Which occupied and virtual blocks of T1 and T2 matter: two Si–H σ bonds and one Si–N σ bond of silylamine with its Si–H7 bond stretched to 1.65 Å

Silylamine (H₅NSi, SMILES N[SiH3]), with its Si–H7 bond stretched from 1.46 to 1.65 Å. Bond lengths in Å: N–Si 1.72; Si–H5 1.46. We keep 6 electrons in 6 localized RHF/cc-pVDZ orbitals, and freeze the other 20. Filled in the mean field: 1 = σ(N–Si), 2 = σ(Si–H5), 3 = σ(Si–H7). Empty: 4 = σ*(Si–H7), 5 = σ*(N–Si), 6 = σ*(Si–H5).

H = Σ h_pq E_pq + ½ Σ (pq|rs)(E_pq E_rs − δ_qr E_ps), where E_pq = a_p†a_q + b_p†b_q, and a and b annihilate up and down electrons. Our bounds are for this finite model, defined by these rounded integrals, with h_pq = h_qp, (pq|rs) = (qp|rs) = (rs|pq) and all others zero. Repulsion integrals under 10 were replaced by their mean field. All energies are in millihartree.
h11 = −2567, h22 = −2215, h33 = −2093, h44 = −1626, h55 = −1643, h66 = −1588, h12 = −80, h13 = −61, h14 = −16, h15 = 1, h16 = −24, h23 = −58, h24 = −61, h25 = 43, h26 = −81, h34 = −117, h35 = 35, h36 = −64, h45 = 17, h46 = −79, h56 = 16
(11|11) = 721, (11|22) = 276, (11|33) = 264, (11|44) = 305, (11|55) = 481, (11|66) = 312, (22|22) = 597, (22|33) = 255, (22|44) = 286, (22|55) = 309, (22|66) = 492, (33|33) = 554, (33|44) = 471, (33|55) = 294, (33|66) = 280, (44|44) = 446, (44|55) = 316, (44|66) = 303, (55|55) = 408, (55|66) = 324, (66|66) = 457
(14|14) = 12, (15|15) = 99, (16|16) = 13, (24|24) = 15, (25|25) = 19, (26|26) = 110, (34|34) = 113, (35|35) = 17, (36|36) = 15, (45|45) = 25, (46|46) = 21, (56|56) = 26
(11|12) = 11, (11|14) = −27, (11|15) = 119, (11|16) = −24, (11|25) = −32, (11|26) = 43, (11|34) = 48, (11|35) = −29, (11|45) = −52, (11|56) = −53, (22|15) = −32, (22|16) = 29, (22|26) = −81, (22|34) = 47, (22|35) = 11, (22|36) = 32, (22|45) = 16, (22|46) = 20, (33|14) = 26, (33|15) = −29, (33|24) = 30, (33|25) = 10, (33|26) = 38, (33|34) = −72, (33|46) = 18, (33|56) = 16, (44|14) = 19, (44|15) = −24, (44|24) = 20, (44|26) = 40, (44|34) = −50, (44|46) = 10, (55|14) = −11, (55|15) = 42, (55|26) = 40, (55|34) = 47, (55|45) = −18, (55|56) = −18, (66|15) = −25, (66|16) = 20, (66|26) = −57, (66|34) = 47, (66|36) = 21, (66|46) = 11
(12|26) = 10, (13|34) = 10, (14|15) = −21, (15|16) = −21, (15|45) = −15, (15|56) = −16, (24|26) = 10, (24|46) = 13, (25|56) = 17, (26|34) = 10, (35|45) = 16, (36|46) = 14

We want the energy E of the lowest singlet to within 0.07, using only some blocks of the three-index conditions. A block takes each factor from one class of the mean field's orbitals: occupied (o), {1,2,3}; virtual (v), {4,5,6}. The variational 2-RDM (two-electron reduced density matrix) lower bound, or bootstrap, is a semidefinite program. Its unknowns are the one- and two-body moments (expectation values), and it minimizes ⟨H⟩ under conditions that the true state meets. The moments that it finds, the minimizer, need not be those of any state. They can be taken real, and averaged over spin rotations. We start with the sum rules ⟨N⟩ = 6, ⟨E_pq N⟩ = 6⟨E_pq⟩ and ⟨S²⟩ = 0, and with ⟨O†O⟩ ≥ 0 for every O that removes two electrons (the P condition), adds two (Q) or moves one (G). At each step we try further conditions, shortlist them, and from that list keep the cheapest that meets the target, or else the cheapest that gains at least nine tenths as much as the best. A new block can be a matrix of its own, or share one with other blocks, which adds the entries between them. If it joins the last matrix that we kept, we count only the rise in cost.

For orbital 1, say, α1 = a1†a1, β1 = b1†b1, α1′ = 1 − α1, n1 = E11, m1 = 2 − n1, S1 is its spin, and z1 and d1 project on zero and double occupation. A configuration lists the number of electrons in each orbital. The upper bound comes from a trial state, here the lowest singlet eigenvector, at −8727.447. Its main configurations, with their weights rounded down, are 222000 97.6%, 220200 1.1%, 202002 0.70%, 022020 0.34%, 022110 0.03%, 022011 0.02%. Numbers are computed in floating point unless they are called proved. Proved bounds are rounded outwards. Unproved energies and gains can be off by 1 in their last digit, as we round them so that they add up. Working uses the printed numbers, an expectation value given without working uses the unrounded moments, and a 0 may be a small number rounded.

Step 1. P, Q and G give −8729.222, which leaves a gap of 1.775. We show a few of the moments, rounded, in units of 10⁻⁴. We mostly pick ones that differ a lot from the trial state's, or that a test below depends on.
moment | meaning | trial state | minimizer
m2m3 | holes in σ(Si–H5) times holes in σ(Si–H7) | 6 | 124
m2n5 | holes in σ(Si–H5) times electrons in σ*(N–Si) | 7 | 136
m2n6 | holes in σ(Si–H5) times electrons in σ*(Si–H5) | 294 | 329
m3n4 | holes in σ(Si–H7) times electrons in σ*(Si–H7) | 456 | 488
m3n5 | holes in σ(Si–H7) times electrons in σ*(N–Si) | 7 | 141
m3n6 | holes in σ(Si–H7) times electrons in σ*(Si–H5) | 8 | 107
E51² | a pair from σ(N–Si) to σ*(N–Si) | −1179 | −1255
Against the trial state, the minimizer changes the terms of H that move no electrons by +2.59. Among the others, it saves most on moving a pair from σ(N–Si) to σ*(N–Si) (−0.76), then a pair from σ(Si–H5) to σ*(Si–H5) (−0.74), then a pair from σ(Si–H7) to σ*(Si–H7) (−0.54).
With K = n4 + n5 + n6 electrons excited, ⟨K(K − 1)⟩/⟨K⟩ would be 1 for double excitations alone. It is 1.03 in the trial state and 2.37 in the minimizer, whose excitations come in larger bunches.

To find the numbered tests, we scan thousands of simple three-index inequalities at the minimizer, and pick a few that it breaks, favouring short ones with a large estimated gain.

Erdahl's T2 condition is ⟨O†O + OO†⟩ ≥ 0 for any sum O of products of a creator followed by two annihilators. The three-body terms cancel.
(1) This tests the amplitude for moving a pair from σ(Si–H5) to σ(Si–H7) with the T2 operators u = E23a4 and v = E32a4, writing (u,v) for ⟨u†v + vu†⟩.
(u,u) = ⟨m3 − ½ m2m3 + ½ m2n4 − ½ m3n4 − 2 S2·S3⟩ = 248 − ½(124) + ½(116) − ½(488) − 2(−1) = 2
(v,v) = ⟨m2 − ½ m2m3 − ½ m2n4 + ½ m3n4 − 2 S2·S3⟩ = 172 − ½(124) − ½(116) + ½(488) − 2(−1) = 298
(u,v) = ⟨E32²⟩ = 67
For O = 5u − v, (O,O) = 25(2) + 298 − 10(67) = −322, which is impossible. The trial state gives 288.

T1 is like T2, but for products of three annihilators.
(2) This tests the amplitude for moving two electrons from σ(Si–H5) and σ*(Si–H7) to σ(Si–H7) and σ*(Si–H5) with the T1 operators u = b3a4a6, v = a2a6b6 and w = a2a4b4.
(u,u) = ⟨β3α4α6 + β3′α4′α6′⟩ = ⟨½ m3 − ¼ m3n4 − ¼ m3n6 + ¼ n4n6 − ⅓ S3·S4 − ⅓ S3·S6 + ⅓ S4·S6⟩ = ½(248) − ¼(488) − ¼(107) + ¼(97) − ⅓(0) − ⅓(−1) + ⅓(−1) = −0.5, which is already impossible
(v,v) = ⟨α2α6β6 + α2′α6′β6′⟩ = ⟨½ m2 + d6 − ½ m2n6⟩ = ½(172) + 82 − ½(329) = 3.5
(w,w) = ⟨α2α4β4 + α2′α4′β4′⟩ = ⟨½ m2 + d4 − ½ m2n4⟩ = ½(172) + 123 − ½(116) = 151
(u,v) = ⟨a2†b6†b3a4⟩ = ⟨⅙ E23E64 + ⅓ E63E24⟩ = ⅙(2) + ⅓(−1) = 0
(u,w) = ⟨−a6†b3†b4a2⟩ = ⟨−⅙ E32E64 − ⅓ E62E34⟩ = −⅙(12) − ⅓(69) = −25
(v,w) = ⟨a6†b6†b4a4⟩ = ⟨½ E64²⟩ = ½(63) = 31.5
For O = 4u − 3v + w, (O,O) = 16(−0.5) + 9(3.5) + 151 − 24(0) + 8(−25) − 6(31.5) = −214.5, which is impossible. The trial state gives 86.

A condition's cost is its number of Lagrange multipliers: one for an equation or inequality, and r(r + 1)/2 for each spin block with r rows, which makes 2034 for P, Q and G. Its least eigenvalue is that of its matrix at the current minimizer, in the moments' units, with a row for each distinct product of operators. Its gain is the rise in the bound when we add it and solve again.
condition | cost | least eigenvalue | gain
T1 on ooo | 37 | 9829 | 0.000
T1 on oov | 423 | −19 | 0.562
T1 on ovv | 423 | −15 | 0.641
T1 on vvv | 37 | 9817 | 0.000
T2 on o†oo | 423 | −0.77 | 0.002
T2 on o†ov | 1863 | −16 | 0.515
T2 on o†vv | 423 | 9815 | 0.000
T2 on v†oo | 423 | 9820 | 0.000
T2 on v†ov | 1863 | −19 | 0.685
T2 on v†vv | 423 | −13 | 0.096
We keep T1 on ovv, and the gap falls to 1.134.

Step 2.
moment | meaning | trial state | minimizer
d5 | σ*(N–Si) doubly occupied | 37 | 48
m1m2 | holes in σ(N–Si) times holes in σ(Si–H5) | 2 | 115
m2m3 | holes in σ(Si–H5) times holes in σ(Si–H7) | 6 | 141
n4n6 | electrons in σ*(Si–H7) times electrons in σ*(Si–H5) | 7 | 136
E43² | a pair from σ(Si–H7) to σ*(Si–H7) | −2109 | −2159
⟨K(K − 1)⟩/⟨K⟩ is 2.43, against 1.03 in the trial state.

T2′ extends T2 by letting each of its two squares add its own single annihilators, on any of the same orbitals, to O.
(3) This tests the amplitude for moving an electron from σ(Si–H7) to σ*(N–Si) with the T2′ operators u = b5†b2a5, v = b3†b2a5 and w = α3′a5.
(u,u) = ⟨β2α5β5′ + β2′α5′β5⟩ = ⟨½ n5 − d5 − ⅔ S2·S5⟩ = ½(100) − 48 − ⅔(0) = 2
(v,v) = ⟨β2β3′α5 + β2′β3α5′⟩ = ⟨½ m2 − ¼ m2m3 − ¼ m2n5 + ¼ m3n5 − ⅓ S2·S3 − ⅓ S2·S5 + ⅓ S3·S5⟩ = ½(169) − ¼(141) − ¼(125) + ¼(127) − ⅓(−1) − ⅓(0) + ⅓(−1) ≈ 50
(w,w) = ⟨α3′α5 + α3′α5′⟩ = ⟨½ m3⟩ = ½(247) = 123.5
(u,v) = ⟨b5†b3β2′ − b5†b3α5⟩ = ⟨−½ E53n5 + ⅙ E53m2 + ⅙ E52E23⟩ = −½(−2) + ⅙(81) + ⅙(40) ≈ 21.2
(u,w) = ⟨b5†b2α3′⟩ = ⟨⅓ E52m3 − ⅙ E53E32⟩ = ⅓(116) − ⅙(53) ≈ 29.8
(v,w) = ⟨b3†b2α3′⟩ = ⟨½ m3E32⟩ = ½(13) = 6.5
For O = 7u − 2v − w, (O,O) = 49(2) + 4(50) + 123.5 − 28(21.2) − 14(29.8) + 4(6.5) ≈ −563, which is impossible. The trial state gives 566.

(4) This tests the amplitude for moving an electron from σ(Si–H5) to σ*(N–Si) with the T2′ operators u = E25a1, v = E23a1 and w = m3a1.
(u,u) = ⟨m1 − ½ m1m2 − ½ m1n5 + ½ m2n5 − 2 S2·S5⟩ = 95 − ½(115) − ½(180) + ½(125) − 2(0) = 10
(v,v) = ⟨m2 − ½ m1m2 + ½ m1m3 − ½ m2m3 − 2 S2·S3⟩ = 169 − ½(115) + ½(116) − ½(141) − 2(−1) = 101
(w,w) = ⟨m3 + 2 z3⟩ = 247 + 2(121) = 489
(u,v) = ⟨−½ E53m1 + E52E23⟩ = −½(−9) + 40 = 44.5
(u,w) = ⟨E52m3⟩ = 116
(v,w) = ⟨E32 + m3E32 − ½ E32m1⟩ = 21 + 13 − ½(7) = 30.5
For O = 7u − 2v − w, (O,O) = 49(10) + 4(101) + 489 − 28(44.5) − 14(116) + 4(30.5) = −1365, which is impossible. The trial state gives 1600.

From here on we list a block on its own only if its least eigenvalue is negative, and among the six lowest for single blocks. We try only a few shared matrices: up to five that add a block to the last matrix that we kept and, from step 3, up to two that pair new blocks of the other type, T1 or T2. Where there are more to choose from, we compare their least eigenvalues, and favour low ones. We solve with 12 conditions, and list 8.
condition | cost | least eigenvalue | gain
T1 on oov | 423 | −2.4 | 0.059
T2 on o†oo | 423 | −1.8 | 0.003
T2 on o†ov | 1863 | −3.2 | 0.065
T2 on v†ov | 1863 | −3.1 | 0.087
T2 on v†vv | 423 | −1.9 | 0.022
T1 on ovv and ooo in one matrix | 262 | −15 | 0.297
T1 on ovv and oov in one matrix | 1233 | −19 | 0.666
T1 on ovv and vvv in one matrix | 262 | −1.0 | 0.028
The last addition has cut the gain of T1 on oov from 0.562 to 0.059. We keep T1 on ovv and oov in one matrix, and the gap falls to 0.468.

Step 3. The unit is now 10⁻⁵.
moment | meaning | trial state | minimizer
d5 | σ*(N–Si) doubly occupied | 374 | 436
m1n5 | holes in σ(N–Si) times electrons in σ*(N–Si) | 1528 | 1669
m3n5 | holes in σ(Si–H7) times electrons in σ*(N–Si) | 68 | 883
n4n5 | electrons in σ*(Si–H7) times electrons in σ*(N–Si) | 56 | 865
E43² | a pair from σ(Si–H7) to σ*(Si–H7) | −21089 | −21278
⟨K(K − 1)⟩/⟨K⟩ is 1.84, against 1.03 in the trial state.

(5) This tests the amplitude for moving a pair from σ(N–Si) to σ*(N–Si) with the T2 operators u = E45a1, v = n5a1 and w = E15a5.
(u,u) = ⟨n5 + ½ m1n4 − ½ m1n5 − ½ n4n5 − 2 S4·S5⟩ = 97
(v,v) = ⟨n5 + 2 d5⟩ = 1786
(w,w) = ⟨1 − ½ m1 − n5 + d5 + ½ m1n5⟩ = 99910
(u,v) = ⟨E54n5 + ½ E54m1⟩ = −135
(u,w) = ⟨−E41E51⟩ = −2617
(v,w) = ⟨−E51²⟩ = 11983
For O = 13u − 5v + w, (O,O) = 169(97) + 25(1786) + 99910 − 130(−135) + 26(−2617) − 10(11983) = −9369, which is impossible. The trial state gives 18450.

(6) This tests the amplitude for moving an electron from σ(Si–H5) to σ*(N–Si) with the T2 operators u = b5†a4a5, v = b5†a5a6 and w = b5†a2a4.
(u,u) = ⟨α4α5β5′ + α4′α5′β5⟩ = ⟨½ n5 − d5 + ⅔ S4·S5⟩ = 13
(v,v) = ⟨α5β5′α6 + α5′β5α6′⟩ = ⟨½ n5 − d5 + ⅔ S5·S6⟩ = 15
(w,w) = ⟨α2α4β5′ + α2′α4′β5⟩ = ⟨½ n4 − ¼ m2n4 + ¼ m2n5 − ¼ n4n5 + ⅓ S2·S4 + ⅓ S2·S5 + ⅓ S4·S5⟩ = 986
(u,v) = ⟨−a6†a4α5 + a6†a4β5⟩ = ⟨⅙ E64n5 + ⅓ E54E65⟩ = 12
(u,w) = ⟨−a5†a2α4 + a5†a2β5⟩ = ⟨½ E52n5 − ⅙ E52n4 + ⅙ E42E54⟩ = −101
(v,w) = ⟨a5†a6†a4a2⟩ = ⟨⅙ E52E64 − ⅙ E62E54⟩ = 2
For O = 10u − 6v + w, (O,O) = 100(13) + 36(15) + 986 − 120(12) + 20(−101) − 12(2) = −658, which is impossible. The trial state gives 1543.

We solve with 12 conditions, and list 7.
condition | cost | least eigenvalue | gain
T2 on o†ov | 1863 | −4.5 | 0.002
T2 on v†ov | 1863 | −5.4 | 0.004
T2 on v†vv | 423 | −5.3 | 0.002
T1 on ovv, oov and ooo in one matrix | 487 | −51 | 0.202
T1 on ovv, oov and vvv in one matrix | 487 | −84 | 0.213
T2 on o†vv and v†ov in one matrix | 3987 | −165 | 0.156
T2 on v†oo and v†vv in one matrix | 1656 | −93 | 0.099
We keep T1 on ovv, oov and vvv in one matrix, and the gap falls to 0.255.

Step 4.
moment | meaning | trial state | minimizer
z2 | σ(Si–H5) empty | 757 | 768
m3n5 | holes in σ(Si–H7) times electrons in σ*(N–Si) | 68 | 294
n4n5 | electrons in σ*(Si–H7) times electrons in σ*(N–Si) | 56 | 268
E43² | a pair from σ(Si–H7) to σ*(Si–H7) | −21089 | −21202
E52m3 | an electron from σ(Si–H5) to σ*(N–Si), times holes in σ(Si–H7) | 62 | 470
Against the trial state, the minimizer changes the terms of H that move no electrons by +0.531. Among the others, it saves most on moving a pair from σ(Si–H7) to σ*(Si–H7) (−0.128), then a pair from σ(N–Si) to σ*(N–Si) (−0.106), then an electron from σ(Si–H5) to σ*(N–Si) (−0.105).
⟨K(K − 1)⟩/⟨K⟩ is 1.24, against 1.03 in the trial state.

(7) This tests the amplitude for moving an electron from σ(Si–H5) to σ*(N–Si) with the T2 operators u = b2†a2a3, v = b2†a3a5 and w = b6†a2a4.
(u,u) = ⟨α2β2′α3 + α2′β2α3′⟩ = ⟨½ m2 − z2 + ⅔ S2·S3⟩ = 17
(v,v) = ⟨β2′α3α5 + β2α3′α5′⟩ = ⟨½ m3 − ¼ m2m3 + ¼ m2n5 − ¼ m3n5 + ⅓ S2·S3 + ⅓ S2·S5 + ⅓ S3·S5⟩ = 1104
(w,w) = ⟨α2α4β6′ + α2′α4′β6⟩ = ⟨½ n4 − ¼ m2n4 + ¼ m2n6 − ¼ n4n6 + ⅓ S2·S4 + ⅓ S2·S6 + ⅓ S4·S6⟩ = 1806
(u,v) = ⟨−a5†a2β2′ + a5†a2α3′⟩ = ⟨−½ E52m2 + ⅙ E52m3 + ⅙ E53E32⟩ = 125
(u,w) = ⟨−a3†b6†b2a4⟩ = ⟨−⅙ E32E64 − ⅓ E62E34⟩ = −125
(v,w) = 0
For O = 13u − v + w, (O,O) = 169(17) + 1104 + 1806 − 26(125) + 26(−125) − 2(0) = −717, which is impossible. The trial state gives 2030.

We solve with 10 conditions, and list 6.
condition | cost | least eigenvalue | gain
T2 on o†oo | 423 | −0.15 | 0.000
T2 on o†ov | 1863 | −3.0 | 0.001
T2 on v†ov | 1863 | −1.4 | 0.000
T1 on ovv, oov, vvv and ooo in one matrix | 552 | −16 | 0.054
T2 on o†ov and v†ov in one matrix | 7371 | −21 | 0.039
T2 on o†vv and v†ov in one matrix | 3987 | −16 | 0.021
We keep T1 on ovv, oov, vvv and ooo in one matrix, and the gap falls to 0.201.

Step 5.
moment | meaning | trial state | minimizer
m2m3 | holes in σ(Si–H5) times holes in σ(Si–H7) | 62 | 244
m3n5 | holes in σ(Si–H7) times electrons in σ*(N–Si) | 68 | 248
n4n5 | electrons in σ*(Si–H7) times electrons in σ*(N–Si) | 56 | 227
E43² | a pair from σ(Si–H7) to σ*(Si–H7) | −21089 | −21184
E62² | a pair from σ(Si–H5) to σ*(Si–H5) | −16866 | −16958
⟨K(K − 1)⟩/⟨K⟩ is 1.19, against 1.03 in the trial state.

We solve with 8 conditions, and list 4.
condition | cost | least eigenvalue | gain
T2 on o†ov | 1863 | −3.7 | 0.002
T2 on v†ov | 1863 | −0.70 | 0.000
T2 on o†ov and v†ov in one matrix | 7371 | −20 | 0.038
T2 on v†ov and v†vv in one matrix | 3987 | −14 | 0.021
We keep T2 on o†ov and v†ov in one matrix, and the gap falls to 0.163.

Step 6.
moment | meaning | trial state | minimizer
m2m3 | holes in σ(Si–H5) times holes in σ(Si–H7) | 62 | 281
m3n5 | holes in σ(Si–H7) times electrons in σ*(N–Si) | 68 | 274
n4n5 | electrons in σ*(Si–H7) times electrons in σ*(N–Si) | 56 | 258
E43² | a pair from σ(Si–H7) to σ*(Si–H7) | −21089 | −21163
E62² | a pair from σ(Si–H5) to σ*(Si–H5) | −16866 | −16963
⟨K(K − 1)⟩/⟨K⟩ is 1.24, against 1.03 in the trial state.

We solve with 8 conditions, and list 4.
condition | cost | least eigenvalue | gain
T2 on o†ov, v†ov and o†oo in one matrix | 3825 | −2.4 | 0.009
T2 on o†ov, v†ov and o†vv in one matrix | 3825 | −23 | 0.052
T2 on o†ov, v†ov and v†oo in one matrix | 3825 | −4.6 | 0.017
T2 on o†ov, v†ov and v†vv in one matrix | 3825 | −3.2 | 0.014
We keep T2 on o†ov, v†ov and o†vv in one matrix, and the gap falls to 0.111.

Step 7.
moment | meaning | trial state | minimizer
m1m3 | holes in σ(N–Si) times holes in σ(Si–H7) | 28 | 95
m3n5 | holes in σ(Si–H7) times electrons in σ*(N–Si) | 68 | 153
n4n5 | electrons in σ*(Si–H7) times electrons in σ*(N–Si) | 56 | 142
E43² | a pair from σ(Si–H7) to σ*(Si–H7) | −21089 | −21150
E62² | a pair from σ(Si–H5) to σ*(Si–H5) | −16866 | −16919
Against the trial state, the minimizer changes the terms of H that move no electrons by +0.291. Among the others, it saves most on moving a pair from σ(Si–H7) to σ*(Si–H7) (−0.069), then a pair from σ(Si–H5) to σ*(Si–H5) (−0.058), then an electron from σ(Si–H5) to σ*(N–Si) (−0.046).

We solve with 6 conditions, and list 3.
condition | cost | least eigenvalue | gain
T2 on o†ov, v†ov, o†vv and o†oo in one matrix | 4635 | −19 | 0.073
T2 on o†ov, v†ov, o†vv and v†oo in one matrix | 4635 | −3.1 | 0.014
T2 on o†ov, v†ov, o†vv and v†vv in one matrix | 4635 | −3.3 | 0.014
We keep T2 on o†ov, v†ov, o†vv and o†oo in one matrix, and the gap falls to 0.038.

These seven additions cost 18526, and meet the target. Leaving out each matrix in turn would lose 0.021 and 0.163. So T1 on ovv, oov, vvv and ooo in one matrix, the costliest that the target can spare, could now be dropped, which would save 2695 and leave a gap of 0.059. For comparison, P, Q and G would leave 0.201 with all of T1 at a cost of 2695, or 0.005 with all of T2′ at a cost of 30201.

For the conditions that we kept, the Lagrange multipliers write H as a constant plus terms with nonnegative expectation values (a sum-of-squares certificate, too long to print). Rounding them and the trial state, checking in exact arithmetic and rounding the result outwards proves −8727.486 ≤ E ≤ −8727.447.
Evaluating the certificate in the trial state shows where the remaining gap is, rounded so as to add up: 0.001 in P, 0.001 in Q, 0.006 in G, 0.009 in T1 on ovv, oov, vvv and ooo in one matrix and 0.021 in T2 on o†ov, v†ov, o†vv and o†oo in one matrix.